Quantum Max Cut on a 4-regular graph with 11 vertices and 22 edges

On 11 qubits, hᵢⱼ = (1 − SWAPᵢⱼ)/2 projects on a singlet. Bound the top eigenvalue λ of Σ hᵢⱼ over the 22 edges 1–2, 1–3, 1–6, 1–10, 2–3, 2–4, 2–11, 3–4, 3–7, 4–5, 4–9, 5–6, 5–8, 5–9, 6–7, 6–11, 7–8, 7–10, 8–9, 8–11, 9–10, 10–11.

Bounds are rounded outwards (lower ones down, upper ones up). Percentages come from the printed bounds, and the share of λ that the matching achieves is rounded down.

Any state's score bounds λ from below. A maximum cut, {1,4,5,7,9,11} | {2,3,6,8,10}, misses 2–3, 4–5, 4–9, 5–9, and scores 18/2 as a product state. Singlets on the matching 1–10, 2–11, 3–7, 4–9, 5–8 leave 1/4 on the other edges, and score 5 + 17/4 = 9.25.

From above, a star of d edges has Σh ≤ (d+1)/2, so the positive parts of 2⟨h⟩ − 1 form a fractional matching. Its dual, yᵢ + yⱼ ≥ 1 with y = 1/2 on every vertex, gives λ ≤ (22 + 5.5)/2 = 13.75.

Squares of Hermitian operators are nonnegative, and expand by h² = h and {hᵢⱼ, hᵢₖ} = (hᵢⱼ + hᵢₖ − hⱼₖ)/2. Images are under the 8 symmetries generated by (5 9)(6 10), (2 3)(7 11) and (1 8)(2 5)(3 9)(6 11)(7 10).
  (5 − 2(h₁,₂ + h₁,₃ + h₁,₆ + h₁,₁₀))² = 25 − 10(h₁,₂ + h₁,₃ + h₁,₆ + h₁,₁₀) − 2(h₂,₃ + h₂,₆ + h₂,₁₀ + h₃,₆ + h₃,₁₀ + h₆,₁₀), weight 6, 2 images
  (8 − 4(h₁,₂ + h₂,₄) − 3(h₂,₃ + h₂,₁₁))² = 64 − 28(h₁,₂ + h₂,₄) − 22.5(h₂,₃ + h₂,₁₁) − 6(h₁,₃ + h₁,₁₁ + h₃,₄ + h₄,₁₁) − 8h₁,₄ − 4.5h₃,₁₁, weight 1, 4 images
  (7 − 3(h₂,₄ + h₃,₄ + h₄,₅ + h₄,₉))² = 49 − 19.5(h₂,₄ + h₃,₄ + h₄,₅ + h₄,₉) − 4.5(h₂,₃ + h₂,₅ + h₂,₉ + h₃,₅ + h₃,₉ + h₅,₉), weight 9
  (7 − 3h₁,₆ − 4h₅,₆ − 2(h₆,₇ + h₆,₁₁))² = 49 − 21h₁,₆ − 26h₅,₆ − 15(h₆,₇ + h₆,₁₁) − 6h₁,₅ − 3(h₁,₇ + h₁,₁₁) − 4(h₅,₇ + h₅,₁₁) − 2h₇,₁₁, weight 7, 4 images
  (3 − 2(h₁,₂ + h₁,₃ + h₂,₃))² = 9 − 6(h₁,₂ + h₁,₃ + h₂,₃), weight 19, 2 images
The weighted sum is ≥ 0, with constant 2×6×25 + 4×64 + 9×49 + 4×7×49 + 2×19×9 = 2711. Dropping non-edges, each coefficient of −h should reach 209:
  1–2, 1–3, 5–8, 8–9: 6×10 + 28 + 6 + 19×6 = 208, short by 1 each
  1–6, 1–10, 7–8, 8–11: 6×10 + 7×21 = 207, short by 2 each
  2–3, 5–9: 6×2 + 2×22.5 + 9×4.5 + 19×6 = 211.5
  2–4, 3–4, 4–5, 4–9: 28 + 6 + 9×19.5 = 209.5
  2–11, 3–7, 5–6, 9–10: 22.5 + 7×26 = 204.5, short by 4.5 each
  6–7, 6–11, 7–10, 10–11: 2×7×15 = 210
Since h ≤ 1, λ ≤ (2711 + 30)/209 < 13.1149.

Diagonalization certifies 11.60985 ≤ λ ≤ 11.60986. Measured from the lower end, the stars are 18% off and these squares 13%. At level k of a hierarchy, a semidefinite program finds the best sum of squares of degree-k polynomials in Paulis or swaps:
  Pauli level 1 (15 moments): λ ≤ 16.9227, 46% off
  swap level 1 (188 moments): λ ≤ 12.1298, 4.5% off
  Pauli level 2 (188 moments, 0.2 s): λ ≤ 11.8776, 2.3% off
  swap level 1 plus products of two edges (987 moments, 3 s): λ ≤ 11.61029, 0.0038% off

Uncertified ⟨h⟩ at swap level 1 (in brackets, the top eigenstate), for one edge of each symmetry class: 0.57 (0.62) on 1–2, 0.58 (0.56) on 1–6, 0.28 (0.03) on 2–3, 0.53 (0.54) on 2–4, 0.64 (0.54) on 2–11, 0.57 (0.63) on 6–7. The relaxation puts 17.851 on the 55 pairs within {1…11}, where a total spin ≥ 1/2 allows (11 − 1)(11 + 3)/8 = 17.5. That constraint alone gives 11.9637, closing 32% of the gap.

Total spin 11/2 scores 0. For each lower total spin S, the top eigenvalue, and its bound from swap level 1 with ⟨hS²⟩ = S(S+1)⟨h⟩ imposed:
  S = 9/2, irrep [10,1], dimension 11 − 1 = 10: x/2 ≈ 3.651, where x² − 11x + 27 = 0; bound 3.658
  S = 7/2, irrep [9,2], dimension 55 − 11 = 44: 6.573; bound 6.798
  S = 5/2, irrep [8,3], dimension 165 − 55 = 110: 8.879; bound 9.261
  S = 3/2, irrep [7,4], dimension 330 − 165 = 165: 10.656; bound 10.997
  S = 1/2, irrep [6,5], dimension 462 − 330 = 132: 11.610; bound 11.963
Only S = 1/2 has a bound reaching λ.

By the printed squares alone, the matching achieves 9.25/13.1149 ≥ 70.5% of λ. With an integral matching the star formula would read (22 + 5)/2 = 13.5, and the squares prove that too.